An acceptor in a cubic valence band

The Luttinger parameters are γ₁ = 1, γ₂ = 0.1 and γ₃ = 0.3. With spin-3/2 matrices J, in effective atomic units, H = 0.625p² − 0.1Σ_a p_a²J_a² − 0.3Σ_(a<b) p_ap_b(J_aJ_b + J_bJ_a) − 1/r. Enclose E, the lowest level with F_z = L_z + J_z ≡ 3/2 mod 4 and odd parity, in the 3D continuum.

Bounds, including intermediate ones, are rounded outwards (lower ones down, upper ones up). Gaps and percentages come from the printed numbers.

The bands' inverse masses are 0.8 and 1.2 along [001], and 0.4 and 1.6 along [111]. The kinetic energy is ½p·Gp for a 12×12 matrix G, whose symmetric choice has eigenvalues 0.05756 (×4), 1.042 (×4), 1.7 (×2) and 2.1 (×2). The momenta commute, so −0.27iε_abc J_c + 0.27iε_abc J_c³ can be added to G_ab for free, which makes them 0.3920 (×4), 0.4043 (×4), 1.59875 (×2) and 2.80875 (×2).

The kinetic energy is at least 0.1955p², and the sector's lowest Coulomb level has n = 2, so E ≥ −1/(2·0.391·2²) ≥ −0.3197. From above, the trial function r e^(−λr) with nℓ, m, spin = 2p, 0, 3/2 has ⟨H⟩ = 0.46λ² − 0.5λ, and λ = 0.54 gives E ≤ −0.1358.

To prove E ≥ ε, show that H − ε has no negative eigenvalue. For a share t of the kinetic energy, write H − ε = [t(p² + λ²)/2 − 1/r] + W. The bracket is diagonal in the Sturmians, which are Coulomb functions with the common exponent λ and ⟨1/r⟩ = 1. Its entries are tλn − 1, with n = radial nodes + ℓ + 1, so only the first few are negative. W is a sum of squares ‖Xψ‖². Projecting each Xψ on a few Sturmians can only lower it, and leaves a finite matrix (Bazley–Fox).

Now every square is projected on n ≤ N + 1 and ℓ ≤ max ℓ + 1. The upper bound is Rayleigh–Ritz's on n ≤ N, with its own λ, and both are checked in interval arithmetic.
N | max ℓ | functions | λ | t | lower | upper | gap/binding | seconds, given λ
2 | 1 | 3 | 1.1 | 0.39 | −0.248 | −0.200 | 0.21 | 0.1
3 | 2 | 6 | 1.1 | 0.39 | −0.244 | −0.200 | 0.19 | 0.1
4 | 3 | 16 | 1.1 | 0.38 | −0.2328 | −0.2275 | 0.023 | 0.1
6 | 5 | 47 | 1.5 | 0.2 | −0.23041 | −0.22964 | 0.0033 | 0.2
8 | 6 | 89 | 1.5 | 0.2 | −0.23020 | −0.22989 | 0.0013 | 0.2
11 | 7 | 212 | 1.5 | 0.2 | −0.230080 | −0.230042 | 1.7e-4 | 0.3
15 | 8 | 356 | 2 | 0.11 | −0.2300612 | −0.2300472 | 6.1e-5 | 0.7
19 | 9 | 690 | 2.5 | 0.073 | −0.2300557 | −0.2300544 | 5.7e-6 | 2
The binding energy obeys 0.2300544 ≤ −E ≤ 0.2300557, and relative gaps use its lower end. The earlier lower bound falls short of the best upper one by 39% (G's least eigenvalue).

At N = 11 and ε = −0.230080, W = ½p·(G − 0.2)p + 0.00508.

Keeping only the lowest angular momenta, at N = 11 and the same λ, with t searched afresh:
max ℓ | its weight in ψ at N = 19 (uncertified) | lower | upper
1 | 0.9440 | −0.250 | −0.200
3 | 0.0527 | −0.2312 | −0.2281
5 | 0.0031 | −0.230142 | −0.22992

The best Ritz function's moments (uncertified), with the first trial's in brackets, are ⟨1/r⟩ ≈ 0.460 (0.270), ⟨r⟩ ≈ 2.75 (4.63), ⟨p²⟩ ≈ 0.908 (0.292), ⟨J_z⟩ ≈ 0.780 (1.50) and ⟨J_z²⟩ ≈ 1.28 (2.25).

Other levels, bounded the same way:
sector | level | lower | upper | level − E ≥ | ≤
F_z ≡ 3/2 mod 4, even | 1 | −0.64133 | −0.64095 | −0.41128 | −0.41089
F_z ≡ 1/2 mod 4, even | 1 | −0.64133 | −0.64095 | −0.41128 | −0.41089
F_z ≡ 1/2 mod 4, odd | 1 | −0.23007 | −0.23004 | −0.00002 | 0.00002

Varying a factor on γ₂ and γ₃:
factor | binding at least | at most
0.3 | 0.14225 | 0.14226
0.6 | 0.16816 | 0.16817
0.9 | 0.20989 | 0.20992
1 | 0.23005 | 0.23006